Nine impenetrable particles of unequal masses

Point particles of masses 1, 3, 1, 1, 3, 4, 3, 3 and 1 keep that order in a hard box of length 1. H = −Σ(1/mᵢ)∂ᵢ², and ψ vanishes at every contact, so this is a billiard in a 9-simplex. Bound its ground energy E, in units of π².

Bounds are rounded outwards (lower ones down, upper ones up). Percentages come from the printed bounds.

Equal masses m are free fermions with E = 285/m, and adding mass lowers E, so 285/4 ≤ E ≤ 285.

Let s₀, …, s₉ be the gaps. Their product φ is positive, and its local energy Hφ/φ, whose minimum is a lower bound (Barta), is 2/(s₀s₁) + 2/(3s₁s₂) + 2/(s₂s₃) + 2/(s₃s₄) + 2/(3s₄s₅) + 1/(2s₅s₆) + 2/(3s₆s₇) + 2/(3s₇s₈) + 2/(s₈s₉). Apply AM–GM with the weights (8, 2, 6, 6, 4, 3, 4, 3, 8)/44. The resulting monomial is least at s = (8, 10, 8, 12, 10, 7, 7, 7, 11, 8)/88, so π²E ≥ 8×44³/(6¹⁴·7²¹·8⁴⁰·9³·10²⁰·11¹¹·12²³)^(1/44), or E ≥ 105.4.

Dropping the kinetic energy of every (k + 1)-th particle turns it into a wall that may stand anywhere. A block between walls costs e/length², and by Hölder the blocks together cost at least (Σ∛e)³. Unequal blocks are triangles and tetrahedra, certified by finite elements. Their e and all cube roots are rounded down.

k | frozen particles | blocks' masses and e | cost
1 | 1, 3, 5, 7, 9 | (3) 1/3; (1) 1; (4) 1/4; (3) 1/3 | (0.693 + 1 + 0.629 + 0.693)³ ≥ 27.40
1 | 2, 4, 6, 8 | (1) 1; (1) 1; (3) 1/3; (3) 1/3; (1) 1 | (1 + 1 + 0.693 + 0.693 + 1)³ ≥ 84.37
2 | 1, 4, 7 | (3, 1) 3.111; (3, 4) 1.450; (3, 1) 3.111 | (1.459 + 1.131 + 1.459)³ ≥ 66.38
2 | 2, 5, 8 | (1) 1; (1, 1) 5; (4, 3) 1.450; (1) 1 | (1 + 1.709 + 1.131 + 1)³ ≥ 113.3
2 | 3, 6, 9 | (1, 3) 3.111; (1, 3) 3.111; (3, 3) 5/3 | (1.459 + 1.459 + 1.185)³ ≥ 69.07
3 | 1, 5, 9 | (3, 1, 1) 10.12; (4, 3, 3) 4.237 | (2.163 + 1.618)³ ≥ 54.05
3 | 2, 6 | (1) 1; (1, 1, 3) 10.12; (3, 3, 1) 7.330 | (1 + 2.163 + 1.942)³ ≥ 133.0
3 | 3, 7 | (1, 3) 3.111; (1, 3, 4) 6.752; (3, 1) 3.111 | (1.459 + 1.890 + 1.459)³ ≥ 111.1
3 | 4, 8 | (1, 3, 1) 10.83; (3, 4, 3) 4.304; (1) 1 | (2.212 + 1.626 + 1)³ ≥ 113.2

Each particle moves in k of its k + 1 rows, so E ≥ 27.40 + 84.37 ≥ 111.7, E ≥ (66.38 + 113.3 + 69.07)/2 ≥ 124.3 and E ≥ (54.05 + 133.0 + 111.1 + 113.2)/3 ≥ 137.1. From above, try Πsᵃ, with a power a for each gap.

gap | adjacent Σ1/m | a | Σ(1/m)/(2a − 1) | mean s
s₀ | 1 | 3/2 | 1/2 | 4/39 = 0.103
s₁ | 1 + 1/3 = 4/3 | 3/2 | 2/3 | 4/39 = 0.103
s₂ | 1/3 + 1 = 4/3 | 3/2 | 2/3 | 4/39 = 0.103
s₃ | 1 + 1 = 2 | 7/4 | 4/5 | 4.5/39 = 0.115
s₄ | 1 + 1/3 = 4/3 | 3/2 | 2/3 | 4/39 = 0.103
s₅ | 1/3 + 1/4 = 7/12 | 5/4 | 7/18 | 3.5/39 = 0.090
s₆ | 1/4 + 1/3 = 7/12 | 5/4 | 7/18 | 3.5/39 = 0.090
s₇ | 1/3 + 1/3 = 2/3 | 5/4 | 4/9 | 3.5/39 = 0.090
s₈ | 1/3 + 1 = 4/3 | 3/2 | 2/3 | 4/39 = 0.103
s₉ | 1 | 3/2 | 1/2 | 4/39 = 0.103

With Σ(2a + 1) = 39 and the fourth column's sum, Dirichlet's integral gives π²E ≤ 38×37×(256/45)/4. A polynomial factor improves on it:

degree | terms | E ≤ | excess over 137.1 | time
0 | 1 | 202.7 | 48% | 4 ms
1 | 10 | 199.7 | 46% | 7 ms
2 | 55 | 184.2 | 34% | 10 ms
3 | 220 | 179.9 | 31% | 70 ms

So 137.1 ≤ E ≤ 179.9, where the lower bound is that of k = 3. The last trial state has the mean gaps (0.097, 0.107, 0.109, 0.125, 0.109, 0.083, 0.083, 0.086, 0.105, 0.096).